Bottom of the lowest band, from local energies, in a base-centred orthorhombic lattice with space group C222

A particle in the infinite continuum has H = −∇² + V, where

V = −0.4 C₁ − 0.8 C₂ − 0.8 C₃
C₁ = cos z
C₂ = cos x cos y
C₃ = sin x sin y sin z

The coordinates are the phases bᵢ·r of the conventional cell's reciprocal basis, so ∇² = ∂x² + 1.5∂y² + 2∂z², with energies in units of ħ²b₁²/2m. Reciprocal vectors G = (h, j, l) have integer entries with h + j even, and |G|² = h² + 1.5j² + 2l². Bound the least energy E₀, which is measured from V's mean.

Bounds are rounded outwards (lower ones down, upper ones up). Percentages come from the printed numbers.

Term by term V ≥ −(0.4×1 + 0.8×1 + 0.8×1) = −2, and subdividing the cell proves V ≥ v = −1.21. To improve on E₀ ≥ −1.21, write H = (∇ + ∇S)†·(∇ + ∇S) + ε, with S real and periodic. Here ε = V + ∇²S − |∇S|² is the local energy of exp(−S). The first term is nonnegative and annihilates exp(−S), so min ε ≤ E₀ ≤ max ε (Barta).

Build S from C₁, C₂ and C₃. Each symmetrized wave C below has −∇²C = tC, so its coefficient in ∇Cᵢ·∇Cⱼ is that in CᵢCⱼ times (tᵢ + tⱼ − t)/2.

wave | t | size at most
C₁ | 2 | 1
C₂ | 2.5 | 1
C₃ | 4.5 | 1
C₄ = cos 2x | 4 | 1
C₅ = cos x cos y cos z | 4.5 | 1
C₆ = cos 2y | 6 | 1
C₇ = cos 2z | 8 | 1
C₈ = cos 2x cos 2y | 10 | 1
C₉ = sin x sin y sin 2z | 10.5 | 1
C₁₀ = sin 2x sin 2y sin z | 12 | 1
C₁₁ = cos 2x cos 2z | 12 | 1
C₁₂ = cos 2y cos 2z | 14 | 1
C₁₃ = cos 2x cos 2y cos 2z | 18 | 1

C₁² = 1/2 + (1/2) C₇, so |∇C₁|² = 1 − C₇
C₁C₂ = C₅, so ∇C₁·∇C₂ = 0
C₁C₃ = (1/2) C₉, so ∇C₁·∇C₃ = −C₉
C₂² = 1/4 + (1/4) C₄ + (1/4) C₆ + (1/4) C₈, so |∇C₂|² = 5/8 + (1/8) C₄ − (1/8) C₆ − (5/8) C₈
C₂C₃ = (1/4) C₁₀, so ∇C₂·∇C₃ = −(5/8) C₁₀
C₃² = 1/8 − (1/8) C₄ − (1/8) C₆ − (1/8) C₇ + (1/8) C₈ + (1/8) C₁₁ + (1/8) C₁₂ − (1/8) C₁₃, so |∇C₃|² = 9/16 − (5/16) C₄ − (3/16) C₆ − (1/16) C₇ − (1/16) C₈ − (3/16) C₁₁ − (5/16) C₁₂ + (9/16) C₁₃

For S = s₁C₁ + s₂C₂ + s₃C₃, ε has mean −s₁² − 0.625 s₂² − 0.5625 s₃², and its terms include C₁ times −0.4 − 2 s₁, C₂ times −0.8 − 2.5 s₂ and C₃ times −0.8 − 4.5 s₃.

The coefficients −0.2, −0.32 and −8/45 would make ∇²S cancel V. Tuned for a term-by-term estimate, S = −0.2 C₁ − 0.32 C₂ − 0.18 C₃ gives
ε = −0.122225 + 0.01 C₃ − 0.002675 C₄ + 0.018875 C₆ + 0.042025 C₇ + 0.066025 C₈ + 0.072 C₉ + 0.072 C₁₀ + 0.006075 C₁₁ + 0.010125 C₁₂ − 0.018225 C₁₃.
The waves add up to at most 0.3181 in size, so E₀ ≥ −0.441.

Tuned for the true minimum, S = −0.17 C₁ − 0.28 C₂ − 0.15 C₃ gives
ε = −0.09055625 − 0.06 C₁ − 0.1 C₂ − 0.125 C₃ − 0.00276875 C₄ + 0.01401875 C₆ + 0.03030625 C₇ + 0.05040625 C₈ + 0.051 C₉ + 0.0525 C₁₀ + 0.00421875 C₁₁ + 0.00703125 C₁₂ − 0.01265625 C₁₃.
Subdivision proves −0.229 ≤ ε ≤ 0.17 everywhere.

Since min ε is concave in S, it can be maximized numerically, and then proved by subdivision. The listed waves join S in order of their terms' sizes in the last ε above. The shortfall is measured from the upper end of −0.11912 ≤ E₀ ≤ −0.11911, which Ritz's method and a Schur complement give in 565 fully symmetric functions (the ground state is positive, so it has that symmetry).

waves in S | rounded coefficients of C₁, C₂, C₃ | E₀ ≥ | relative shortfall | time
C₁, C₂ and C₃ | −0.17, −0.28, −0.15 | −0.228 | 91% | 0.1 s
+ C₉, C₁₀ | −0.17, −0.28, −0.15 | −0.228 | 91% (no gain) | 0.3 s
+ C₆, C₇, C₈ | −0.19, −0.31, −0.17 | −0.143 | 20% | 0.4 s
+ C₄, C₅, C₁₁, C₁₂, C₁₃ | −0.19, −0.31, −0.17 | −0.131 | 10% | 1.4 s
+ 13 more from the previous row's ε | −0.20, −0.32, −0.18 | −0.1231 | 3.3% | 0.9 s

The dual of the first row minimizes the energy over densities subject only to the uncertainty relation ⟨−∇²⟩ ≥ ⟨C₁⟩²/⟨1 − C₇⟩ and those for other mixtures of C₁, C₂ and C₃. These means are uncertified:

mean of | relaxed density | ground state
C₁ | 0.31 | 0.19
C₂ | 0.30 | 0.15
C₃ | 0.049 | 0.041
−∇² | 0.18 | 0.11

Second-order perturbation theory gives −0.4²×(1/2)/2 − 0.8²×(1/4)/2.5 − 0.8²×(1/8)/4.5 ≈ −0.12178, which is provably too low, by about 2.2% of |E₀|.